A parabolic quantum dot with Rashba coupling in a magnetic field

An electron in the continuum plane has H = ½π² + 2r² + 1.5(σ_xπ_y − σ_yπ_x) + ½σ_z, with π = p + 1.5(−y, x) for a field B = 3, Pauli matrices σ and ħ = m = e = 1. Enclose E, the second level with J = L_z + σ_z/2 = 3/2.

Bounds, including intermediate ones, are rounded outwards (lower ones down, upper ones up). Relative gaps and percentages come from the printed numbers.

The Fock–Darwin frequencies are Ω = √(4 + 2.25) = 2.5 and Ω ± B/2 = 4 and 1. With n₊ and n₋ circular quanta, L_z = n₊ − n₋ and the energy is 2.5 + 4n₊ + n₋ + ½σ_z. The coupling raises n₊ while turning ↑ to ↓, with the squared element (1.5·4)²(n₊ + 1)/2.5 = 14.4(n₊ + 1), and raises n₋ while turning ↓ to ↑, with 0.9(n₋ + 1). The sector is a chain with energies aᵢ and bonds bᵢ from i to i + 1:
i | n₊, n₋, spin | aᵢ | bᵢ²
0 | 1, 0, ↑ | 7 | 28.8
1 | 2, 0, ↓ | 10 | 0.9
2 | 2, 1, ↑ | 12 | 43.2
3 | 3, 1, ↓ | 15 | 1.8
4 | 3, 2, ↑ | 17 | 57.6
5 | 4, 2, ↓ | 20 | 2.7
6 | 4, 3, ↑ | 22 | 72
7 | 5, 3, ↓ | 25 | 3.6
8 | 5, 4, ↑ | 27 | 86.4
9 | 6, 4, ↓ | 30 | 4.5

Cutting the chain gives upper bounds. For lower bounds, Cauchy–Schwarz trades each bond b of the tail for shifts −w and −b²/w of its two sites. If the tail then stays above ε, there are at most as many levels below ε as negative pivots dᵢ = aᵢ − ε − bᵢ²/dᵢ₊₁.

Keep 4 sites, with w alternating between 0.31 and 4.5 from b₃ on. Site 4 becomes 17 − 4.5 − 1.8/0.31 ≥ 6.69, and site 5 becomes 20 − 0.31 − 57.6/4.5 ≥ 6.89. Every two sites these rise by 2.1 and 1.8. At ε = 6.64:
  d₃ = 8.36 − 0.31 ≈ 8.05
  d₂ = 5.36 − 43.2/8.05 ≈ −0.00646
  d₁ = 3.36 + 0.9/0.00646 ≈ 143
  d₀ = 0.36 − 28.8/143 ≈ 0.16
With one negative pivot, E ≥ 6.64. The plain cut at ε = 6.77 has
  d₃ = 8.23
  d₂ = 5.23 − 43.2/8.23 ≈ −0.0191
  d₁ = 3.23 + 0.9/0.0191 ≈ 50.4
  d₀ = 0.23 − 28.8/50.4 ≈ −0.34
With two negative pivots, E ≤ 6.77.

Keep 8 sites, with w alternating between 0.22 and 3.8 from b₇ on. Site 8 becomes 27 − 3.8 − 3.6/0.22 ≥ 6.8363636, and site 9 becomes 30 − 0.22 − 86.4/3.8 ≥ 7.0431578. Every two sites these rise by 0.91 and 1.2. At ε = 6.6462825:
  d₇ = 18.3537175 − 0.22 ≈ 18.1337175
  d₆ = 15.3537175 − 72/18.1337175 ≈ 11.38321338
  d₅ = 13.3537175 − 2.7/11.38321338 ≈ 13.116526128
  d₄ = 10.3537175 − 57.6/13.116526128 ≈ 5.962310855
  d₃ = 8.3537175 − 1.8/5.962310855 ≈ 8.0518211307
  d₂ = 5.3537175 − 43.2/8.0518211307 ≈ −0.011528362
  d₁ = 3.3537175 + 0.9/0.011528362 ≈ 81.42205
  d₀ = 0.3537175 − 28.8/81.42205 ≈ 0.0000050
With one negative pivot, E ≥ 6.6462825. The plain cut at ε = 6.6462890 has
  d₇ = 18.353711
  d₆ = 15.353711 − 72/18.353711 ≈ 11.4307986
  d₅ = 13.353711 − 2.7/11.4307986 ≈ 13.11750703
  d₄ = 10.353711 − 57.6/13.11750703 ≈ 5.96263274
  d₃ = 8.353711 − 1.8/5.96263274 ≈ 8.051830928
  d₂ = 5.353711 − 43.2/8.051830928 ≈ −0.0115283333
  d₁ = 3.353711 + 0.9/0.0115283333 ≈ 81.422238
  d₀ = 0.353711 − 28.8/81.422238 ≈ −0.00000072
With two negative pivots, E ≤ 6.6462890.

In exact arithmetic, with gaps relative to the oscillator energy 2.5:
sites | first w | lower | upper | relative gap | seconds
2 | 1.3 | 5.8 | 14.1 | 3.3 | 0.04
3 | 5.4 | 6.5 | 11.8 | 2.1 | 0.05
4 | 0.31 | 6.64 | 6.77 | 0.052 | 0.04
5 | 4.4 | 6.646 | 6.696 | 0.020 | 0.04
6 | 0.24 | 6.6462 | 6.6478 | 6.4e-4 | 0.04
8 | 0.22 | 6.6462825 | 6.6462890 | 2.6e-6 | 0.05
10 | 0.21 | 6.646282697 | 6.646282711 | 5.6e-9 | 0.04

The eigenstate's weights on sites 0 to 7 are about 0.01947, 8.5e-5, 0.57280, 0.38168, 0.01933, 0.00647, 1.3e-4 and 3.0e-5 (uncertified). They give ⟨σ_z⟩ ≈ 0.223. Second-order perturbation theory from site 1 gives 10 + 28.8/3 − 0.9/2 ≈ 19.150, which is above the best upper bound by 500% of 2.5.

The lowest level at six values of J:
J | without the coupling | lower | upper
3/2 | 7 | 2.86763 | 2.86764
1/2 | 3 | 0.36040 | 0.36041
−1/2 | 2 | 0.79983 | 0.79984
−3/2 | 3 | 1.46264 | 1.46265
−5/2 | 4 | 2.19427 | 2.19428
−7/2 | 5 | 2.96381 | 2.96382
Of these, J = 1/2 is the lowest.